The order of the low levels of C₃¹⁶⁺ (equilateral triangle, R = 1 bohr)

Two electrons move in the continuum around fixed nuclei: C(1), C(2) and C(3) form an equilateral triangle of side R, where R = 1. In atomic units Ĥ = h₁ + h₂ + 1/r₁₂, with h = −∇²/2 − 6/r_C(1) − 6/r_C(2) − 6/r_C(3). Energies omit the nuclear repulsion, 3·36/1 = 108. The point group is D3h, with C(1) at (0.58, 0, 0), C(2) at (−0.29, 0.50, 0) and C(3) at (−0.29, −0.50, 0). Levels are numbered 1¹A₁′, 2¹A₁′, … in each sector. How much of their order can be proved?

Bounds are rounded outwards (lower ones down, upper ones up). Gaps come from the printed numbers.

The states of h below −8.7 are counted by the eigenvalues above 1 of its Birman–Schwinger kernel. Expanding that in 1950 Sturmians, with a bound on the rest, shows that eigenvalue number 24 is at most 0.976, so there are only 23: 5×a₁′ + 5×e′ + 3×a₂″ + 2×e″ + a₂′. Gaussian orbitals |i⟩ approximate those, and a₁′ + e″ + 3×e′ + a₂′ more allow for correlation. Bounds on their residuals prove h ≥ Σ eᵢ|i⟩⟨i| − 8.7(1 − P), where P projects on all 33. These are the main ones used below, with their radius about the centre of charge and their e:

orbital | √⟨r²⟩ | e
1a₁′ | 0.592 | −31.022
1e′ | 0.628 | −29.723
2a₁′ | 0.586 | −18.157
1a₂″ | 0.722 | −17.253
2e′ | 0.78 | −16.208

Without repulsion a configuration has its bare energy, the sum of its e. A state with an electron outside P is only known to lie above −31.022 − 8.7 = −39.722, a ceiling on every bound from these orbitals. Bazley's projection restores part of the repulsion: by Cauchy–Schwarz, 1/r₁₂ is at least the operator that is (Q r₁₂ Q)⁻¹ on a set Q of configurations and 0 elsewhere, so that replacement lowers every level. Here Q holds all 1089 products, and the true Ĥ in the same space gives upper bounds (18 s). Each gap is relative to the level's distance below the one-electron ion at −31.015.

level | leading configuration (uncertified) | its bare energy | lower | upper | gap
1¹A₁′ | (1a₁′)² 91% | −31.022 − 31.022 = −62.044 | −60.550 | −60.495 | 0.19%
1³E′ | 1a₁′ 1e′ over 99% | −31.022 − 29.723 = −60.745 | −59.682 | −59.659 | 0.080%
1¹E′ | 1a₁′ 1e′ 60% | −31.022 − 29.723 = −60.745 | −59.044 | −58.993 | 0.18%
1³A₂′ | (1e′)² over 99% | −29.723 − 29.723 = −59.446 | −58.417 | −58.395 | 0.080%
2¹E′ | (1e′)² 60% | −29.723 − 29.723 = −59.446 | −56.955 | −56.543 | 1.6%
2¹A₁′ | (1e′)² 90% | −29.723 − 29.723 = −59.446 | −56.690 | −56.280 | 1.6%
1³A₁′ | 1a₁′ 2a₁′ 99% | −31.022 − 18.157 = −49.179 | −47.788 | −47.727 | 0.37%
3¹A₁′ | 1a₁′ 2a₁′ 97% | −31.022 − 18.157 = −49.179 | −47.510 | −47.317 | 1.2%
1³A₂″ | 1a₁′ 1a₂″ over 99% | −31.022 − 17.253 = −48.275 | −47.073 | −47.024 | 0.31%
1¹A₂″ | 1a₁′ 1a₂″ 99% | −31.022 − 17.253 = −48.275 | −46.956 | −46.863 | 0.59%
2³E′ | 1e′ 2a₁′ 93% | −29.723 − 18.157 = −47.880 | −46.532 | −46.479 | 0.34%
3¹E′ | 1e′ 2a₁′ 68% | −29.723 − 18.157 = −47.880 | −46.385 | −46.288 | 0.64%
3³E′ | 1a₁′ 2e′ 91% | −31.022 − 16.208 = −47.230 | −46.000 | −45.957 | 0.29%
4¹E′ | 1a₁′ 2e′ 68% | −31.022 − 16.208 = −47.230 | −45.812 | −45.651 | 1.1%
1³E″ | 1e′ 1a₂″ 98% | −29.723 − 17.253 = −46.976 | −45.775 | −45.728 | 0.32%
1¹E″ | 1e′ 1a₂″ 97% | −29.723 − 17.253 = −46.976 | −45.753 | −45.688 | 0.44%
2³A₁′ | 1e′ 2e′ 98% | −29.723 − 16.208 = −45.931 | −44.956 | −44.925 | 0.22%
4¹A₁′ | 1e′ 2e′ 94% | −29.723 − 16.208 = −45.931 | −44.818 | −44.730 | 0.64%
4³E′ | 1e′ 2e′ 96% | −29.723 − 16.208 = −45.931 | −44.651 | −44.604 | 0.35%
5¹E′ | 1e′ 2e′ 93% | −29.723 − 16.208 = −45.931 | −44.547 | −44.442 | 0.78%
2³A₂′ | 1e′ 2e′ 99% | −29.723 − 16.208 = −45.931 | −44.491 | −44.441 | 0.37%
1¹A₂′ | 1e′ 2e′ 97% | −29.723 − 16.208 = −45.931 | −44.358 | −44.263 | 0.72%

The same calculation puts every other level at −44.048 or above, so exactly 6·1 + 6·2 + 5·3 + 5·6 = 63 states lie lower, counting each level's spin and spatial degeneracy. The proved order is 1¹A₁′ < 1³E′ < 1¹E′ < 1³A₂′ < {2¹E′, 2¹A₁′} < 1³A₁′ < 3¹A₁′ < 1³A₂″ < 1¹A₂″ < 2³E′ < 3¹E′ < 3³E′ < {4¹E′, 1³E″, 1¹E″} < 2³A₁′ < 4¹A₁′ < 4³E′ < {5¹E′, 2³A₂′} < 1¹A₂′, with overlapping enclosures in braces.

Separate Temple–Lehmann bounds with correlated Gaussians narrow 1¹A₁′ to [−60.497429, −60.497074], 1³E′ to [−59.6595103, −59.6594579] and 1¹E′ to [−58.995634, −58.995235].

Where one configuration makes up at least half of both a triplet and a singlet of the same symmetry, the best of these enclosures test Hund's rule. The means are those of the pure configuration in each spin:

configuration | levels | ⟨r₁₂⟩ | ⟨1/r₁₂⟩ | singlet − triplet | lower level
1a₁′ 1e′ | 1³E′, 1¹E′ | 0.992, 0.576 | 1.08, 2.79 | [0.6638239, 0.6642753] | triplet
1a₁′ 2a₁′ | 1³A₁′, 3¹A₁′ | 0.785, 0.745 | 1.47, 1.93 | [0.217, 0.471] | triplet
1a₁′ 1a₂″ | 1³A₂″, 1¹A₂″ | 0.907, 0.845 | 1.27, 1.47 | [0.068, 0.210] | triplet
1e′ 2a₁′ | 2³E′, 3¹E′ | 0.826, 0.756 | 1.45, 1.83 | [0.094, 0.244] | triplet
1a₁′ 2e′ | 3³E′, 4¹E′ | 0.918, 0.887 | 1.29, 1.51 | [0.145, 0.349] | triplet
1e′ 1a₂″ | 1³E″, 1¹E″ | 0.904, 0.896 | 1.28, 1.37 | [−0.025, 0.087] | undecided
1e′ 2e′ | 2³A₁′, 4¹A₁′ | 1.12, 1.06 | 1.01, 1.21 | [0.107, 0.226] | triplet
1e′ 2e′ | 4³E′, 5¹E′ | 0.927, 0.919 | 1.31, 1.45 | [0.057, 0.209] | triplet
1e′ 2e′ | 2³A₂′, 1¹A₂′ | 0.790, 0.726 | 1.52, 1.77 | [0.083, 0.228] | triplet